Where Temple's bound loses for ¹Σ⁺, ³Σ⁺ and ³Π in BeH₃⁵⁺ (line with spacings R, 2R/3 and R, R = 1.25 bohr)

Two electrons move in the continuum around fixed nuclei: H(1), Be, H(2) and H(3) lie on a line in that order, with spacings R, 2R/3 and R, where R = 1.25. In atomic units Ĥ = h₁ + h₂ + 1/r₁₂, with h = −∇²/2 − 1/r_H(1) − 4/r_Be − 1/r_H(2) − 1/r_H(3). Energies omit the nuclear repulsion, 4/0.8333 + 1/1.25 + 4/1.25 + 1/2.0833 + 4/2.0833 + 1/3.3333 ≈ 11.500. The point group is C∞v, of whose rotations about the z axis only multiples of 45° are used to sort the states. In each of the sectors ¹Σ⁺ (totally symmetric), ³Σ⁺ and ³Π (transforming like x), the levels are E₀ ≤ E₁ ≤ …, with each multiplet counted once. How is a trial function's residual spread over kinetic energy, and what does weighting it gain?

Bounds are rounded outwards (lower ones and ρ down, upper ones up), and gaps and percentages come from the printed numbers. Gaps, w and w·m are rounded up, and shares of ‖r‖² down.

Certified lower bounds on the levels of h include −10.493 (1σ), −4.804 (2σ), −4.066 (3σ), −3.940 (1π), −2.899 (4σ), −2.451 (2π) and −2.078 (3π). Their sums bound the levels of Ĥ, as the repulsion is positive. Bazley's projection, 1/r₁₂ ≥ (Q r₁₂ Q)⁻¹ with Q spanned by the pairs of 44 orbitals, restores part of it:

sector | some low configurations without repulsion | Bazley's E₀ ≥ | Bazley's E₁ ≥
¹Σ⁺ | (1σ)² −20.986, 1σ 2σ −15.297, 1σ 3σ −14.559 | −18.817 | −14.219
³Σ⁺ | 1σ 2σ −15.297, 1σ 3σ −14.559, 1σ 4σ −13.392 | −14.350 | −13.744
³Π | 1σ 1π −14.433, 1σ 2π −12.944, 1σ 3π −12.571 | −13.483 | −12.357

For a normalized ψ of K symmetrized correlated Gaussians, λ = ⟨Ĥ⟩ is an upper bound and r = (Ĥ − λ)ψ is the residual. If λ < ρ ≤ E₁, then (Ĥ − E₀)(Ĥ − ρ) ≥ 0, which gives Temple's E₀ ≥ λ − ‖r‖²/(ρ − λ). Even with half its kinetic energy, h is certified to stay above −20. So with T the electrons' kinetic energy and any s > 0, Ĥ + c ≥ (T + s)/2 for c = 40 + s/2. Dividing the product by Ĥ + c discounts the residual's short wavelengths, and gives the weighted bound E₀ ≥ λ − μ(ρ + c)/(ρ − λ) for a certified μ ≥ 2⟨r|(T + s)⁻¹|r⟩. Both norms are rounded up far enough to cover the rounding of λ.

Both norms come from m(t) = ⟨r|exp(−tT)|r⟩, in which kinetic energies above about 1/t are damped: ‖r‖² = m(0), and μ must be at least 2∫exp(−st)m(t)dt over t > 0. That integrand is convex, so trapezoids overestimate it, and any μ ≥ Σ w·m will do. The weight w is exp(−st) times the lengths of the intervals beside t, with 2/s for the unbounded one. Each sector's first table has m for several bases, and that sum for the largest, all rounded up. Its second compares some smaller bases' gaps with their error, estimated by the height δ of their λ above the best one.

¹Σ⁺ has ρ = −14.219, s = 10 and c = 45:

t | m, K = 16 | m, K = 64 | m, K = 256 | w | w·m
0 | 19.6 | 3.69 | 0.953 | 5.00×10⁻⁸ | 4.77×10⁻⁸
5×10⁻⁸ | not computed | not computed | 0.214 | 2.00×10⁻⁷ | 4.28×10⁻⁸
2×10⁻⁷ | not computed | not computed | 0.0501 | 9.50×10⁻⁷ | 4.76×10⁻⁸
1×10⁻⁶ | not computed | not computed | 0.00702 | 4.80×10⁻⁶ | 3.37×10⁻⁸
5×10⁻⁶ | not computed | 0.223 | 0.00167 | 1.90×10⁻⁵ | 3.18×10⁻⁸
2×10⁻⁵ | 5.47 | 0.0914 | 0.000672 | 9.50×10⁻⁵ | 6.39×10⁻⁸
0.0001 | 1.93 | 0.0301 | 0.000236 | 0.000480 | 1.14×10⁻⁷
0.0005 | 0.740 | 0.00865 | 6.91×10⁻⁵ | 0.00190 | 1.32×10⁻⁷
0.002 | 0.255 | 0.00267 | 2.10×10⁻⁵ | 0.00932 | 1.96×10⁻⁷
0.01 | 0.0588 | 0.000599 | 4.30×10⁻⁶ | 0.0435 | 1.88×10⁻⁷
0.05 | 0.0109 | 8.80×10⁻⁵ | 5.16×10⁻⁷ | 0.116 | 5.99×10⁻⁸
0.2 | 0.00151 | 1.03×10⁻⁵ | 5.66×10⁻⁸ | 0.0474 | 2.69×10⁻⁹

The sum is at most 9.61×10⁻⁷. With μ = 9.61×10⁻⁷ and λ = −18.63342589 the gap is 9.61×10⁻⁷·30.781/4.41442589 ≤ 0.00000671, against Temple's 0.953/4.41442589 ≤ 0.216. So E₀ ∈ [−18.63343260, −18.63342589].

K | λ | δ | ‖r‖² | μ | Temple gap/δ | weighted gap/δ
4 | −18.525 | 0.108 | 82.8 | 0.216 | 178 | 14
8 | −18.610 | 0.0234 | 41.5 | 0.0485 | 404 | 15
16 | −18.6291 | 0.00433 | 19.6 | 0.00951 | 1026 | 15
32 | −18.63293 | 0.000496 | 10.9 | 0.00122 | 4979 | 17
64 | −18.633382 | 4.39×10⁻⁵ | 3.69 | 0.000124 | 19041 | 20

³Σ⁺ has ρ = −13.744, s = 10 and c = 45:

t | m, K = 16 | m, K = 64 | m, K = 256 | w | w·m
0 | 30.8 | 5.24 | 1.16 | 1.00×10⁻⁶ | 1.16×10⁻⁶
1×10⁻⁶ | not computed | not computed | 0.0656 | 5.00×10⁻⁶ | 3.28×10⁻⁷
5×10⁻⁶ | not computed | not computed | 0.0224 | 1.90×10⁻⁵ | 4.26×10⁻⁷
2×10⁻⁵ | not computed | 0.647 | 0.00809 | 9.50×10⁻⁵ | 7.69×10⁻⁷
0.0001 | 10.8 | 0.270 | 0.00235 | 0.000480 | 1.13×10⁻⁶
0.0005 | 2.97 | 0.0921 | 0.000831 | 0.00190 | 1.58×10⁻⁶
0.002 | 0.998 | 0.0286 | 0.000312 | 0.00932 | 2.91×10⁻⁶
0.01 | 0.311 | 0.00709 | 7.35×10⁻⁵ | 0.0435 | 3.20×10⁻⁶
0.05 | 0.0636 | 0.00121 | 8.84×10⁻⁶ | 0.116 | 1.03×10⁻⁶
0.2 | 0.00906 | 0.000137 | 7.81×10⁻⁷ | 0.0474 | 3.71×10⁻⁸

The sum is at most 1.26×10⁻⁵. With μ = 1.26×10⁻⁵ and λ = −14.333671 the gap is 1.26×10⁻⁵·31.256/0.589671 ≤ 0.000668, against Temple's 1.16/0.589671 ≤ 1.97. So E₀ ∈ [−14.334339, −14.333671].

K | λ | δ | ‖r‖² | μ | Temple gap/δ | weighted gap/δ
2 | −13.809 | 0.525 | 79.1 | 0.620 | 2318 | 568
4 | −14.086 | 0.248 | 55.1 | 0.228 | 650 | 84
8 | −14.247 | 0.0867 | 38.8 | 0.133 | 890 | 95
16 | −14.309 | 0.0247 | 30.8 | 0.0446 | 2207 | 100

³Π has ρ = −12.357, s = 10 and c = 45 (its Gaussians also reach ³Φ, which Bazley's bound puts above −11.663):

t | m, K = 16 | m, K = 64 | m, K = 256 | w | w·m
0 | 17.6 | 2.62 | 1.52 | 1.00×10⁻⁶ | 1.52×10⁻⁶
1×10⁻⁶ | not computed | not computed | 0.128 | 5.00×10⁻⁶ | 6.40×10⁻⁷
5×10⁻⁶ | not computed | not computed | 0.0258 | 1.90×10⁻⁵ | 4.91×10⁻⁷
2×10⁻⁵ | 7.63 | 0.128 | 0.00786 | 9.50×10⁻⁵ | 7.47×10⁻⁷
0.0001 | 2.51 | 0.0487 | 0.00215 | 0.000480 | 1.04×10⁻⁶
0.0005 | 0.582 | 0.0186 | 0.000733 | 0.00190 | 1.40×10⁻⁶
0.002 | 0.226 | 0.00742 | 0.000322 | 0.00932 | 3.01×10⁻⁶
0.01 | 0.0725 | 0.00246 | 0.000111 | 0.0435 | 4.83×10⁻⁶
0.05 | 0.0164 | 0.000471 | 2.20×10⁻⁵ | 0.116 | 2.56×10⁻⁶
0.2 | 0.00241 | 6.01×10⁻⁵ | 2.66×10⁻⁶ | 0.0474 | 1.27×10⁻⁷

The sum is at most 1.64×10⁻⁵. With μ = 1.64×10⁻⁵ and λ = −13.467174 the gap is 1.64×10⁻⁵·32.643/1.110174 ≤ 0.000483, against Temple's 1.52/1.110174 ≤ 1.37. So E₀ ∈ [−13.467657, −13.467174].

K | λ | δ | ‖r‖² | μ | Temple gap/δ | weighted gap/δ
2 | −13.127 | 0.340 | 71.1 | 0.536 | 272 | 67
4 | −13.370 | 0.0972 | 51.1 | 0.159 | 519 | 53
8 | −13.436 | 0.0312 | 30.7 | 0.0399 | 912 | 39

At most 2.72 m(t) of ‖r‖² can lie at kinetic energies T < 1/t, so the rest lies higher. That share is shown for the largest basis, using a lower bound on its ‖r‖². The table also gives the factors by which the error and the two norms fall as K grows, and the enclosure's width relative to the ionization energy (the ion's ground energy, from a separate trial function, less this level's upper bound: −10.489 + 18.633 = 8.144 for ¹Σ⁺, −10.489 + 14.333 = 3.844 for ³Σ⁺, −10.489 + 13.467 = 2.978 for ³Π).

sector | share of ‖r‖² | K | δ falls by | μ by | ‖r‖² by | width | seconds for the largest basis
¹Σ⁺ | 1 − 2.72·0.0501/0.950 ≥ 85% at T > 5000000 | 16 → 64 | 99 | 77 | 5.3 | 0.000082% | 35
³Σ⁺ | 1 − 2.72·0.0656/1.15 ≥ 84% at T > 1000000 | 4 → 16 | 10 | 5.1 | 1.8 | 0.017% | 32
³Π | 1 − 2.72·0.128/1.50 ≥ 76% at T > 1000000 | 2 → 8 | 11 | 13 | 2.3 | 0.016% | 53